Raising a lower bound with T1 and T2 operators, a few at a time: 8 electrons in 6 orbitals of methyl vinyl ether with its O–C3–C4–H9 dihedral at 95°

Methyl vinyl ether (C₃H₆O, SMILES COC=C, with its heavy atoms numbered from the left), turned about its C3–C4 bond so that the dihedral O–C3–C4–H9 is 95° (from 180°). Bond lengths in Å: C3–C4 1.32; C4–H9 1.07. We keep 8 electrons in 6 atom-centred combinations of RHF/6-31G orbitals, and freeze the other 24. They are 1 = sp(O), 2 = sp(C4→H9), 3 = s(H9), 4 = p(O), 5 = p(C3), 6 = p(C4).

Let a_p and b_p remove an up and a down electron from orbital p, and E_pq = a_p†a_q + b_p†b_q. Then H = Σ h_pq E_pq + ½ Σ (pq|rs) (E_pq E_rs − δ_qr E_ps) is defined by these rounded integrals, with h_pq = h_qp and (pq|rs) = (qp|rs) = (rs|pq). Any others are set to zero. That can drop small repulsion integrals, apart from their mean field, which we add to h. With that and the rounding, this H is only a model of the active space. Energies are in millihartree.
h11 = −3831, h22 = −2717, h33 = −2154, h44 = −3503, h55 = −2535, h66 = −2541, h12 = 13, h13 = 1, h14 = 8, h15 = 64, h16 = 5, h23 = −432, h24 = −10, h25 = 109, h26 = 9, h34 = 3, h35 = −18, h36 = 6, h45 = −97, h46 = −23, h56 = −7
(11|11) = 908, (11|22) = 208, (11|33) = 170, (11|44) = 730, (11|55) = 312, (11|66) = 231, (22|22) = 812, (22|33) = 501, (22|44) = 207, (22|55) = 329, (22|66) = 554, (33|33) = 821, (33|44) = 168, (33|55) = 236, (33|66) = 353, (44|44) = 793, (44|55) = 340, (44|66) = 230, (55|55) = 614, (55|66) = 338, (66|66) = 517
(14|14) = 94, (23|23) = 13, (26|26) = 56, (36|36) = 4, (45|45) = 5, (56|56) = 7
(11|14) = −7, (11|15) = −5, (11|16) = −5, (11|26) = −10, (11|45) = −9, (11|46) = 5, (11|56) = −10, (22|16) = 8, (22|25) = 12, (22|45) = −5, (22|46) = 6, (22|56) = 5, (33|14) = −4, (33|16) = 4, (33|23) = 21, (33|25) = 5, (33|35) = 6, (33|36) = −6, (33|56) = 7, (44|15) = −6, (44|25) = 4, (44|26) = −8, (44|45) = −7, (44|46) = 7, (44|56) = −14, (55|14) = −5, (55|15) = 4, (55|16) = 6, (55|23) = −6, (55|25) = 7, (55|26) = −6, (55|35) = −6, (55|45) = −5, (55|46) = 5, (55|56) = −26, (66|16) = 6, (66|23) = −10, (66|26) = 4, (66|45) = −4, (66|46) = 5, (66|56) = 4
(14|15) = −4, (14|45) = −7

E₀ is the lowest energy of this finite-basis H for 8 electrons with total spin 0. ⟨H⟩ is linear in the moments γ_pq = ⟨E_pq⟩ and Γ(pq|rs) = ⟨E_pq E_rs⟩ − δ_qr γ_ps, the spin-free one- and two-electron reduced density matrices (RDMs). As H is real, we can take the state to be real, with γ_pq = γ_qp and Γ(pq|rs) = Γ(rs|pq) = Γ(qp|sr). Minimizing ⟨H⟩ over all values of the moments that meet a chosen set of necessary conditions is a semidefinite program, and gives a lower bound (the variational 2-RDM method, or bootstrap).

Our operators are the excitations E_pq, the triplet excitations M_pq = √6 b_p†a_q, the singlet pairs S_pq = b_q a_p + b_p a_q, the triplet pairs T_pq = √6 a_q a_p, the hole pairs S† and T†, and c_p = √2 a_p and c†. The square roots only clear fractions. Averaging a state over all directions of its spin leaves γ and Γ unchanged, so we always do so, for trial states too. Then γ and Γ determine the averages of our operators' products, through ⟨a_p†a_q⟩ = γ_pq/2, ⟨a_p†b_r†b_s a_q⟩ = [2Γ(pq|rs) + Γ(ps|rq)]/6 and ⟨a_p†a_r†a_s a_q⟩ = [Γ(pq|rs) − Γ(ps|rq)]/6, and the same with a and b exchanged.

The N-representability conditions that we impose are:
- Sum rules, two for the number of electrons and one for the total spin: Σ γ_pp = 8, Σ_r Γ(pq|rr) = 7γ_pq and Σ_r Γ(pr|rq) = −2γ_pq.
- The square O†O has ⟨O†O⟩ ≥ 0 for every real combination O of the operators in a chosen basis, so that their moment matrix ⟨A†B⟩ is positive semidefinite. It has a block for each type of operator, and the constant 1 counts as type E. Complete blocks give the P (S, T), Q (S†, T†) and G (E, M) conditions.

For a cubic operator O, the three-body terms cancel in the anticommutator {O†, O} = O†O + OO†, which we take as its square. So ⟨{O†, O}⟩ ≥ 0 is one more condition on the same moments (Erdahl). Cubic operators in the basis get blocks of their own, with entries ⟨{A†, B}⟩. The blocks Ec and Ma hold the products E_pq c_r (spin 1/2) and M_pq a_r (spin 3/2), and if complete they give the T2 condition. Sc and Ta hold S_pq c_r (spin 1/2) and T_pq a_r (spin 3/2), and give T1. Not all are independent, as S_pq c_r + S_qr c_p + S_rp c_q = 0. As in the T2′ condition, block Ec can also take linear operators L′ and L″, through ⟨(O + L′)†(O + L′) + (O + L″)(O + L″)†⟩ ≥ 0.

This H is small enough to diagonalize, so we do that first. To make a trial state, we take the main kets of the exact lowest state, and optimize and round their amplitudes. This trial state, which we don't normalize, gives an upper bound. In its kets, pq creates the singlet pair a_p†b_q† + a_q†b_p†, and pp creates a_p†b_p†.
ψ = 500|11 23 44 56⟩ + 471|11 22 44 56⟩ + 432|11 23 44 66⟩ + 416|11 22 44 66⟩ + 329|11 33 44 56⟩ + 314|11 33 44 66⟩ + 201|11 23 45 66⟩ + 182|11 22 45 66⟩ − 179|11 23 46 55⟩ − 165|11 22 46 55⟩ + 156|11 22 44 55⟩ + 150|11 33 45 66⟩ + 147|11 23 44 55⟩ − 143|11 35 44 66⟩ − 137|11 25 44 66⟩ − 126|11 33 46 55⟩ + 95|11 33 44 55⟩ + 90|11 22 36 44⟩ + 90|11 36 44 55⟩ + 82|11 26 44 55⟩ − 56|11 26 33 44⟩ + 54|11 34 55 66⟩ + 53|11 26 35 44⟩ + 49|11 24 55 66⟩ + 43|16 23 44 55⟩ + 41|11 23 55 66⟩ + 38|11 22 55 66⟩ + 38|16 22 44 55⟩ + 31|11 33 55 66⟩ + 30|16 33 44 55⟩ − 29|15 23 44 66⟩ − 25|15 22 44 66⟩ + 24|11 22 35 44⟩ − 23|15 33 44 66⟩ − 22|11 22 35 46⟩ + 18|11 22 34 66⟩ + 17|11 25 33 46⟩ + 15|11 44 55 66⟩ + 14|11 22 36 45⟩ − 13|11 24 33 66⟩ − 13|11 26 34 55⟩ − 12|11 22 33 44⟩ − 11|11 25 33 44⟩ − 10|13 44 55 66⟩ − 9|11 26 33 45⟩ − 9|12 44 55 66⟩ + 9|14 23 55 66⟩ − 9|15 22 36 44⟩ + 8|11 24 35 66⟩ + 7|14 22 55 66⟩ + 7|14 33 55 66⟩ − 6|11 22 33 45⟩ + 6|15 26 33 44⟩ + 5|13 26 44 55⟩ + 4|11 22 36 55⟩ + 3|11 22 35 66⟩ − 3|11 26 33 55⟩ − 2|11 22 33 46⟩ − 2|11 25 33 66⟩ + 2|13 22 44 66⟩ − 2|13 22 46 55⟩ − 2|23 44 55 66⟩ + |12 33 46 55⟩ + |13 22 45 66⟩
Its energy is U ≈ −15040.074, and its correlation energy, counted from the determinant of its most occupied natural orbitals, is 39. The orbitals hold 1.99, 1.11, 0.86, 1.83, 0.89 and 1.32 electrons. By the gap we mean U minus the lower bound, and by a gain or loss a rise or fall of the lower bound. We also use E₀ to judge our progress and decide when to stop.

We start with every linear and quadratic operator in the basis. The bound is then −15041.620.

At each step we look for single operators or small groups that would rule out the current minimizer, and shortlist them, mainly by cheap estimates that use ψ. We try each candidate by solving again, and keep the one that raises the bound most per operator. Those that we show or work through are picked afterwards: the winner, and a sample that favours large gains and violations. Choices are made before rounding, and ties or very near ties are broken arbitrarily. Gains, losses and computed bounds follow from the rounded gaps, so a very small gain or loss shows as zero. Moments, matrix entries, weights and other diagnostics are each rounded from unrounded values, so they can disagree in the last digits, or show as zero when small. Numbers are computed in floating point unless they are called proved. Proved bounds are rounded outwards, and the windows between them come from the printed numbers, as do percentages. By the minimizer we mean the optimal moments, taken near their analytic centre if they aren't unique.

The dual solution is a certificate: it writes ⟨H⟩ as the bound plus nonnegative terms, such as weighted squares. A term's slack is its value in ψ, so the slacks add up to the gap and show where the bound, or ψ, falls short. In a tight certificate, an operator's square can therefore have a large weight only if the operator nearly annihilates ψ. A certificate's split into squares isn't unique, so squares that we quote in different places can come from different splits.

Step 1. The gap is 1.546. We try 11 candidates, and show 5.
Slack in each block or other part of the certificate, leaving out any that rounds to zero: E 0.84, M 0.39, S 0.09, S† 0.13, T† 0.10.
Terms with most slack, taking at most one from each block: the square of E33 + 0.91 E22 + 0.8 E62 − 1.84 + … with weight 43 has 0.49; the square of M22 − 0.73 M23 + 0.4 M33 + 0.37 M14 + … with weight 30 has 0.22.
Gains from some candidates: M22a3, M52a3, M52a5 and M53a5 → 0.018; M33a6, M42a3, M52a3, M52a5 and M62a5 → 0.076; M42a3, M52a3, M52a5 and M62a5 → 0.042; S26c3, S33c6, S36c2, S55c3 and S66c3 → 0.189; S26c3, S36c2, S55c3 and S66c3 → 0.115.
A larger group can help where its members can't. So when progress is slow, we may also add many of a block's operators at once, and repeatedly drop those that the certificate needs least. Of the groups along the way that are small enough for one step (never over 14) and keep over 15% of the gain that the pruning starts with, we take the one that gains most per operator. Blocks that are hardly violated or lack fewer than four operators are left out. A dash means that the operators added gain too little to be worth pruning, or that pruning left no such group. In blocks Ec, Ma and Sc the pruning starts from only 64 of the missing operators.
block | lowest eigenvalue if complete | missing operators | gain from all | group left by pruning | its gain | per operator
Ec | −0.020 | 228 | 1.494 | – | – | –
Ma | −0.019 | 90 | 1.415 | M22a3, M22a6, M23a5, M32a6, M42a3, M52a3, M61a6, M62a3, M62a5, M63a5, M63a6, M64a6, M65a6 | 0.743 | 0.057
Sc | −0.020 | 90 | 1.339 | S22c4, S22c5, S25c3, S26c3, S26c5, S35c2, S36c2, S55c3, S66c3 | 0.457 | 0.051
We keep M22a3, M22a6, M23a5, M32a6, M42a3, M52a3, M61a6, M62a3, M62a5, M63a5, M63a6, M64a6 and M65a6.

If a square averages to −v at the minimizer, forcing it up to zero should raise the bound by about kv²/2, where k is its stiffness. A new operator often gains more than that, since it allows other squares too. One extra solve gives the stiffness of every square: 1/k = gᵀ(∇²Φ)⁻¹g, where g is the gradient of that average with respect to the independent moments, and Φ = −μ Σ log det is the interior-point solver's barrier, summed over the blocks and scalar inequalities, at the central path's point with μ = gap/200.

Step 2. The gap is 0.803. We try 29 candidates, and show 7.
Slack by part: E 0.28, M 0.12, S 0.04, S† 0.10, T† 0.07, Ma 0.19.
add | lowest eigenvector of the enlarged matrix | eigenvalue −v | eigenvector's square in ψ | k | kv²/2 | gain
M12a4 | 0.9 M52a3 − 0.3 M42a3 + 0.2 M63a5 − 0.04 M12a4 + … | −0.00042 | 0.0019 | 150000 | 0.013 | 0.014
M22a4 | 0.8 M52a3 − 0.3 M22a3 − 0.3 M65a6 + 0.03 M22a4 + … | −0.0010 | 0.0014 | 110000 | 0.055 | 0.050
M22a5, M23a6, M32a4 | 0.6 M65a6 + 0.5 M62a3 − 0.4 M23a6 + 0.3 M22a3 + … | −0.0030 | 0.0012 | 7900 | 0.036 | 0.113
M23a6 | 0.6 M22a3 + 0.5 M65a6 + 0.3 M52a3 − 0.3 M23a6 + … | −0.0018 | 0.0012 | 7900 | 0.013 | 0.036
M24a5 | 0.7 M65a6 + 0.6 M22a3 − 0.3 M64a6 − 0.016 M24a5 + … | −0.00022 | 0.00069 | 550000 | 0.013 | 0.019
M32a4 | 0.8 M52a3 − 0.3 M22a3 − 0.3 M42a3 − 0.03 M32a4 + … | −0.0011 | 0.0014 | 94000 | 0.057 | 0.052
M52a5 | 0.8 M52a3 + 0.3 M65a6 + 0.3 M22a3 − 0.09 M52a5 + … | −0.0013 | 0.0014 | 39000 | 0.033 | 0.047
We keep M32a4, which takes two electrons from sp(C4→H9) and p(O) and puts one into s(H9).

Step 3. The gap is 0.751. We try 29 candidates, and show 8.
add | eigenvector | −v | in ψ | k | kv²/2 | gain
M11a3 | 0.8 M52a3 − 0.3 M42a3 − 0.3 M62a3 + 0.2 M11a3 + … | −0.00053 | 0.0011 | 150000 | 0.021 | 0.019
M23a6 | 0.6 M22a3 + 0.5 M65a6 − 0.3 M23a6 + 0.3 M62a3 + … | −0.0018 | 0.00088 | 8500 | 0.014 | 0.040
M23a6, M33a6, M52a6 | 0.5 M22a3 − 0.5 M23a6 + 0.4 M65a6 − 0.3 M32a6 + … | −0.0031 | 0.00080 | 5500 | 0.026 | 0.074
M33a4 | 0.6 M65a6 + 0.4 M22a3 + 0.4 M52a3 − 0.07 M33a4 + … | −0.00030 | 0.00089 | 130000 | 0.006 | 0.011
M41a3 | 0.8 M52a3 − 0.4 M62a3 − 0.3 M42a3 − 0.04 M41a3 + … | −0.00032 | 0.0011 | 190000 | 0.010 | 0.011
M52a5 | 0.8 M52a3 + 0.3 M65a6 + 0.3 M22a3 − 0.1 M52a5 + … | −0.0014 | 0.0013 | 35000 | 0.034 | 0.048
M54a5 | 0.5 M52a3 + 0.5 M22a3 + 0.5 M65a6 − 0.07 M54a5 + … | −0.00036 | 0.0015 | 210000 | 0.014 | 0.020
M61a2 | 0.7 M52a3 − 0.6 M62a3 − 0.2 M42a3 − 0.016 M61a2 + … | −0.00031 | 0.00074 | 210000 | 0.010 | 0.013
We keep M52a5, which takes two electrons from sp(C4→H9) and p(C3) and puts one into p(C3). To see why M52a3 and M52a5 go together, note that (M52a3)†|11 26 44 55⟩ = (M52a5)†|11 23 44 56⟩. These kets have amplitudes 82 and 500 in ψ, so they cancel in the adjoint of M52a3 − 0.16 M52a5. Its square averages to 0.010 in ψ, against 0.068 for M52a3 alone.

Step 4. The gap is 0.703. We try 31 candidates, and show 9.
Terms with most slack: the square of E33 + 0.36 E22 + 0.32 E23 − 1.06 + … with weight 188 has 0.17; the square of M65 + 0.54 M45 − 0.52 M46 + 0.47 M55 + … with weight 29 has 0.07.
add | eigenvector | −v | in ψ | k | kv²/2 | gain
M11a3 | 0.9 M52a3 − 0.3 M62a3 − 0.3 M42a3 + 0.2 M11a3 + … | −0.00048 | 0.00072 | 210000 | 0.024 | 0.023
M13a4 | 0.9 M52a3 − 0.3 M42a3 + 0.1 M63a5 + 0.03 M13a4 + … | −0.00028 | 0.0011 | 270000 | 0.011 | 0.012
M13a5 | 0.9 M52a3 − 0.3 M42a3 − 0.1 M62a3 − 0.012 M13a5 + … | −0.00026 | 0.0010 | 280000 | 0.009 | 0.011
M23a6 | 0.6 M22a3 + 0.5 M65a6 − 0.3 M23a6 + 0.3 M62a3 + … | −0.0017 | 0.00071 | 9100 | 0.013 | 0.035
M32a3, M42a6, M52a6, M61a2, M62a4 | 0.5 M62a5 − 0.4 M22a3 − 0.4 M32a3 − 0.3 M62a3 + … | −0.0055 | 0.0013 | 5400 | 0.082 | 0.187
M32a3, M61a2, M62a4 | 0.5 M62a5 − 0.5 M22a3 − 0.3 M62a3 + 0.3 M52a3 + … | −0.0043 | 0.0021 | 5800 | 0.054 | 0.109
M41a2 | 0.7 M52a3 − 0.6 M62a3 − 0.2 M42a3 − 0.04 M41a2 + … | −0.00033 | 0.00064 | 270000 | 0.015 | 0.016
M61a2, M62a4 | 0.5 M62a5 − 0.5 M22a3 + 0.4 M52a3 − 0.4 M62a3 + … | −0.0037 | 0.0026 | 4600 | 0.031 | 0.072
M61a3 | 0.7 M52a3 − 0.6 M62a3 − 0.2 M42a3 − 0.02 M61a3 + … | −0.00030 | 0.00061 | 290000 | 0.013 | 0.014
We keep M32a3, M42a6, M52a6, M61a2 and M62a4.

Step 5. The gap is 0.516. We try 24 candidates, and show 7.
Slack by part: E 0.18, M 0.07, S 0.04, S† 0.06, T† 0.02, Ma 0.15.
Terms with most slack: the square of E33 + 0.43 E22 + 0.28 E23 − 1.22 + … with weight 162 has 0.11; the square of M52a3 + 0.61 M22a3 + 0.6 M65a6 + 0.55 M62a3 + … with weight 32 has 0.09; the square of M65 + 0.94 M23 − 0.65 M46 − 0.58 M22 + … with weight 20 has 0.043.
add | eigenvector | −v | in ψ | k | kv²/2 | gain
M11a3 | 0.9 M52a3 − 0.3 M42a3 + 0.2 M63a5 + 0.1 M11a3 + … | −0.00018 | 0.00073 | 580000 | 0.009 | 0.012
M21a3 | 0.6 M32a3 − 0.4 M52a3 − 0.4 M65a6 − 0.016 M21a3 + … | −0.00022 | 0.0010 | 400000 | 0.010 | 0.014
M23a6 | 0.6 M22a3 − 0.5 M23a6 − 0.3 M32a6 + 0.3 M62a3 + … | −0.0035 | 0.00085 | 7300 | 0.045 | 0.074
M31a2 | 0.7 M32a3 − 0.4 M52a3 − 0.3 M65a6 + 0.011 M31a2 + … | −0.00019 | 0.0010 | 360000 | 0.006 | 0.011
M32a5 | 0.6 M62a3 − 0.4 M32a5 + 0.4 M65a6 − 0.3 M52a3 + … | −0.00075 | 0.0013 | 7300 | 0.002 | 0.003
M33a5 | 0.6 M22a3 − 0.4 M62a3 + 0.3 M32a3 + 0.1 M33a5 + … | −0.00079 | 0.00059 | 30000 | 0.009 | 0.018
M63a4 | 0.8 M62a3 − 0.5 M32a3 + 0.2 M52a3 − 0.2 M63a4 + … | −0.0010 | 0.00073 | 50000 | 0.025 | 0.032
We keep M23a6, which takes two electrons from s(H9) and p(C4) and puts one into sp(C4→H9). Note that (M22a3)†|11 25 44 66⟩ = −(M23a6)†|11 22 44 56⟩. These kets have amplitudes −137 and 471 in ψ, so they cancel in the adjoint of M22a3 − 0.29 M23a6. Its square averages to 0.032 in ψ, against 0.079 for M22a3 alone. The new certificate has M23a6 in the square of M22a3 + 0.94 M65a6 − 0.52 M32a3 − 0.39 M23a6 + …, with weight 25.

Step 6. The gap is 0.442. We try 30 candidates, and show 8.
add | eigenvector | −v | in ψ | k | kv²/2 | gain
M12a6 | 0.6 M52a3 + 0.4 M32a3 − 0.3 M22a3 − 0.021 M12a6 + … | −0.00028 | 0.00081 | 210000 | 0.008 | 0.011
M13a5 | 0.8 M52a3 − 0.3 M42a3 − 0.2 M22a3 − 0.011 M13a5 + … | −0.00017 | 0.00082 | 390000 | 0.006 | 0.009
M13a6 | 0.7 M52a3 + 0.4 M32a3 − 0.3 M42a3 + 0.019 M13a6 + … | −0.00029 | 0.00081 | 200000 | 0.008 | 0.012
M22a4 | 0.7 M62a3 − 0.4 M65a6 − 0.2 M22a3 − 0.1 M22a4 + … | −0.00047 | 0.0010 | 73000 | 0.008 | 0.012
M22a4, M63a4 | 0.8 M62a3 − 0.3 M32a3 − 0.2 M63a4 + 0.2 M63a5 + … | −0.0015 | 0.0011 | 28000 | 0.032 | 0.043
M32a5 | 0.6 M22a3 + 0.5 M52a3 + 0.3 M32a5 + 0.3 M63a6 + … | −0.0010 | 0.0010 | 13000 | 0.007 | 0.014
M52a4, M53a6 | 0.6 M52a3 − 0.4 M22a3 − 0.4 M53a6 − 0.2 M63a6 + … | −0.0019 | 0.0011 | 12000 | 0.022 | 0.042
M63a4 | 0.8 M62a3 − 0.4 M32a3 + 0.4 M52a3 − 0.2 M63a4 + … | −0.00093 | 0.00083 | 48000 | 0.021 | 0.026
We keep M63a4, which takes two electrons from s(H9) and p(O) and puts one into p(C4).

Step 7. The gap is 0.416. We try 30 candidates, and show 8.
add | eigenvector | −v | in ψ | k | kv²/2 | gain
M12a5 | 0.8 M52a3 − 0.3 M22a3 − 0.3 M42a3 + 0.013 M12a5 + … | −0.00017 | 0.00080 | 520000 | 0.008 | 0.009
M12a6 | 0.6 M52a3 − 0.3 M65a6 + 0.3 M32a3 − 0.021 M12a6 + … | −0.00028 | 0.00082 | 250000 | 0.010 | 0.012
M13a5 | 0.8 M52a3 − 0.3 M42a3 − 0.3 M22a3 − 0.011 M13a5 + … | −0.00018 | 0.00079 | 520000 | 0.008 | 0.010
M22a4 | 0.8 M62a3 − 0.3 M65a6 − 0.2 M22a3 − 0.2 M22a4 + … | −0.00059 | 0.00088 | 58000 | 0.010 | 0.017
M22a5 | 0.8 M62a3 − 0.5 M22a3 − 0.2 M63a6 + 0.1 M22a5 + … | −0.00091 | 0.00066 | 23000 | 0.010 | 0.021
M33a5 | 0.7 M62a3 − 0.6 M22a3 − 0.3 M63a6 − 0.1 M33a5 + … | −0.0010 | 0.00067 | 28000 | 0.014 | 0.025
M53a4, M53a6 | 0.6 M52a3 − 0.4 M53a6 − 0.4 M22a3 − 0.2 M63a6 + … | −0.0022 | 0.0010 | 11000 | 0.027 | 0.051
M62a6 | 0.6 M62a3 − 0.5 M65a6 − 0.4 M32a3 − 0.2 M62a6 + … | −0.00054 | 0.00060 | 34000 | 0.005 | 0.009
We keep M53a4 and M53a6.

Step 8. The gap is 0.365. We try 29 candidates, and show 9.
Slack by part: E 0.115, M 0.065, S 0.026, S† 0.040, T† 0.012, Ma 0.107.
add | eigenvector | −v | in ψ | k | kv²/2 | gain
M11a3 | 0.9 M52a3 − 0.3 M42a3 + 0.2 M62a3 + 0.1 M11a3 + … | −0.00015 | 0.00042 | 620000 | 0.007 | 0.010
M22a4 | 0.8 M62a3 + 0.3 M32a3 − 0.2 M62a5 − 0.1 M22a4 + … | −0.00032 | 0.00063 | 100000 | 0.005 | 0.010
M32a5 | 0.6 M22a3 + 0.4 M52a3 + 0.3 M65a6 + 0.3 M32a5 + … | −0.00092 | 0.00092 | 23000 | 0.010 | 0.021
M33a5 | 0.7 M62a3 − 0.5 M22a3 + 0.3 M32a3 − 0.1 M33a5 + … | −0.00067 | 0.00078 | 39000 | 0.009 | 0.019
M41a3 | 0.6 M52a3 + 0.6 M22a3 + 0.4 M65a6 − 0.05 M41a3 + … | −0.00011 | 0.00035 | 770000 | 0.005 | 0.008
M42a5 | 0.6 M22a3 − 0.4 M32a3 + 0.3 M62a3 − 0.09 M42a5 + … | −0.00058 | 0.00088 | 42000 | 0.007 | 0.021
M43a4 | 0.5 M32a3 − 0.5 M22a3 − 0.3 M42a3 + 0.3 M43a4 + … | −0.0010 | 0.00081 | 21000 | 0.011 | 0.021
M43a5 | 0.6 M22a3 − 0.4 M32a3 + 0.3 M42a3 + 0.1 M43a5 + … | −0.00071 | 0.00092 | 32000 | 0.008 | 0.019
M53a5 | 0.4 M63a6 + 0.4 M62a3 − 0.4 M32a3 + 0.2 M53a5 + … | −0.00073 | 0.00076 | 32000 | 0.009 | 0.019
We keep M32a5, which takes two electrons from sp(C4→H9) and p(C3) and puts one into s(H9).

With 25 operators added, the bound is −15040.418 and the gap is 0.344. We stop here to keep the program small.

To judge what completing one block would gain, we can add up kv²/2 over the negative eigenvectors that it would have at the last minimizer:
block | lowest eigenvalue | Σ kv²/2 | gain
Ec | −0.0043 | 0.66 | 0.292
Ma | −0.0030 | 0.19 | 0.213
Sc | −0.0044 | 0.21 | 0.179
Ta | 0 | 0 | 0.000
Completing every cubic block would leave a gap of 0.050.

Call an orbital full if it holds over 1.5 electrons in ψ, empty if under 0.5, and otherwise half-full. This is what the bound loses when a whole class of operators is taken out of the basis, leaving aside the constant and any linear operators:
block | takes electrons from | puts them into | operators | loss
Ma | half-full, half-full | half-full | 16 | 1.202
Ma | full, half-full | half-full | 7 | 0.469
Ma | half-full, half-full | full | 2 | 0.152

The sum-of-squares certificate for the conditions that we chose, rounded to rational numbers and verified in exact arithmetic, proves E₀ ≥ −15040.419. These are some of its main squares:
weight | operator | slack
238 | E22 − 0.62 E23 + 0.45 E32 − 0.91 + … | 0.041
79 | S23† + 0.7 S22† + 0.52 S33† + 0.32 S26† + … | 0.004
81 | M52a3 − 0.27 M42a3 + 0.17 M65a6 + 0.16 M63a5 + … | 0.033
69 | M22a3 + 0.56 M65a6 + 0.3 M62a3 + 0.29 M63a6 + … | 0.040
49 | M62a3 − 0.28 M65a6 − 0.2 M62a5 + 0.17 M32a3 + … | 0.015
18 | M32a3 + 0.38 M32a6 − 0.36 M62a5 + 0.34 M23a6 + … | 0.018
Note that (M52a3)†|11 36 44 55⟩ = −(M63a5)†|11 23 44 66⟩. These kets have amplitudes 90 and 432 in ψ, so they cancel in the adjoint of M52a3 + 0.21 M63a5. Its square averages to 0.033 in ψ, against 0.068 for M52a3 alone.
Note that (M62a3)†|11 25 44 66⟩ = −(M62a5)†|11 23 44 66⟩. These kets have amplitudes −137 and 432 in ψ, so they cancel in the adjoint of M62a3 − 0.32 M62a5. Its square averages to 0.017 in ψ, against 0.10 for M62a3 alone.
Note that M23a6|11 33 44 56⟩ = −M32a6|11 22 44 56⟩. These kets have amplitudes 329 and 471 in ψ, so they cancel in M23a6 + 0.7 M32a6. Its square averages to 0.22 in ψ, against 1.2 for M23a6 alone.

With the trial state, we have proved −15040.419 ≤ E₀ ≤ −15040.074, a window of 0.345, or 0.88% of ψ's correlation energy. Our earlier diagonalization gave E₀ ≈ −15040.120, so the lower bound is off by 0.299 and the upper by 0.046.